The third electron miniband of an InGaAs-based superlattice with five layers in 17.7 nm

At zero in-plane momentum, an electron's envelope u(z) has H = −(d/dz) p (d/dz) + V, with p = (38.1/m) meV nm² for a relative mass m. These model layers repeat without end:

layer | material | d (nm) | V (meV) | m
1 | In0.52Al0.48As | 1.5 | 520 | 0.075
2 | In0.53Ga0.47As | 7 | 0 | 0.043
3 | InP | 1 | 240 | 0.08
4 | In0.52Al0.48As | 1.2 | 520 | 0.075
5 | In0.53Ga0.47As | 7 | 0 | 0.043

Enclose miniband 3 for all Bloch vectors, in meV.

All bounds are rounded outwards (lower ones down, upper ones up). Widths, gaps and percentages come from the printed bounds.

A free (Neumann) cut lets u jump, so it can only lower the levels. A hard (Dirichlet) one forces u = 0, and can only raise them. Neither leaves any dependence on the Bloch vector. Cutting all five interfaces leaves boxes with levels V + p(jπ/d)², from j = 0 if free and j = 1 if hard. Here p ≈ 508.0, 886.0, 476.25, 508.0, 886.0 and pπ²/d² ≈ 2228, 178.5, 4700, 3482, 178.5. Rounded outwards, the free levels start 0, 0, 178, 178 and the hard ones 179, 179, 714, 714.

Cutting through the middles of layers 1 and 4 leaves two wells.

between layers | lowest free levels ≥ | lowest hard levels ≤
1 and 4 | 58.7, 251.8, 569.2 | 86.1, 359.6, 835.9
4 and 1 | 56.6, 260.2 | 107.8, 439.1

Sorted, these put miniband 3 in [251.8, 359.6] and miniband 4 above 260.2, which doesn't separate them.

Each level is certified by a count. A layer's solution with end values u and w gives ⟨H − E⟩ = a(u² + w²) − 2buw, where q = √(|E − V|/p), a = pq cot qd and b = pq/sin qd (hyperbolic if E < V). Adding these forms gives an exact Schur complement, a cyclic matrix in which neighbouring interfaces couple by −b (the last by +b if u is antiperiodic). So the levels below E number Σ ⌊qd/π⌋, over layers with E > V, plus that matrix's negative pivots (Wittrick–Williams).

By Floquet theory the bottom of miniband 3 is the third periodic level. At E = 255.6, with p and q unrounded in the later columns:

layer | E − V | q | qd | a | b
1 | −264.4 | 0.7214 | 1.082 | 461.58 | 280.60
2 | 255.6 | 0.5371 | 3.760 | 669.31 | −821.25
3 | 15.6 | 0.1810 | 0.181 | 471.04 | 478.86
4 | −264.4 | 0.7214 | 0.866 | 524.16 | 374.74
5 | 255.6 | 0.5371 | 3.760 | 669.31 | −821.25

From the interface before layer 1, the diagonal is 1130.89, 1130.89, 1140.35, 995.20, 1193.47 and the corner entry 821.25. These rounded entries have pivots 1131, 1061, 505, 541, 0.54, of the same signs as the exact ones, so the count is 2 + 0 = 2 and the bottom is above 255.6.

The top of miniband 3 is the third antiperiodic level. At E = 303.6:

layer | E − V | q | qd | a | b
1 | −216.4 | 0.6527 | 0.979 | 440.529 | 290.059
2 | 303.6 | 0.5854 | 4.098 | 366.273 | −634.949
3 | 63.6 | 0.3654 | 0.365 | 454.859 | 487.018
4 | −216.4 | 0.6527 | 0.783 | 506.548 | 382.962
5 | 303.6 | 0.5854 | 4.098 | 366.273 | −634.949

From the interface before layer 1, the diagonal is 806.802, 806.802, 821.132, 961.407, 872.821 and the corner entry −634.949. These rounded entries have pivots 807, 703, 247, 2.1, −131, of the same signs as the exact ones, so the count is 2 + 1 = 3 and the top is below 303.6.

Bisecting on the same count gives the levels for each choice of cut:

cut at | bottom ≥ | top ≤ | excess over the last row's width | time
every interface | 178 | 714 | 1019% | –
every barrier | 251.8 | 359.6 | 125% | 0.2 s
middle of layer 1 only | 254.5 | 318.1 | 33% | 28 ms on average
middle of layer 2 only | 97 | 305 | 334% | –
middle of layer 3 only | 246.5 | 319.0 | 51% | –
middle of layer 4 only | 255.5 | 304.7 | 2.7% | –
middle of layer 5 only | 95 | 325 | 380% | –
no cut | 255.63 | 303.53 | – | 38 ms

The free cut in layer 1 loses about 1.1 at the bottom. Adding γu² just after it and subtracting γu² just before it changes nothing in the uncut crystal, but makes the bound 255.35 at γ = 23, 255.63 at γ = 47 and 254.48 at γ = 93 meV nm. These γ are chosen from the uncut crystal's edge state, as about half, once and twice its p(du/dz)/u ≈ 46.6 there.

With no cut, the bottom is also at most 255.64 and the top at least 303.52, so the width lies in [47.88, 47.90]. Miniband 2 ends in [95.40, 95.41], so the gap below lies in [160.22, 160.24]. Miniband 4 starts in [327.01, 327.02], so the gap above lies in [23.48, 23.50].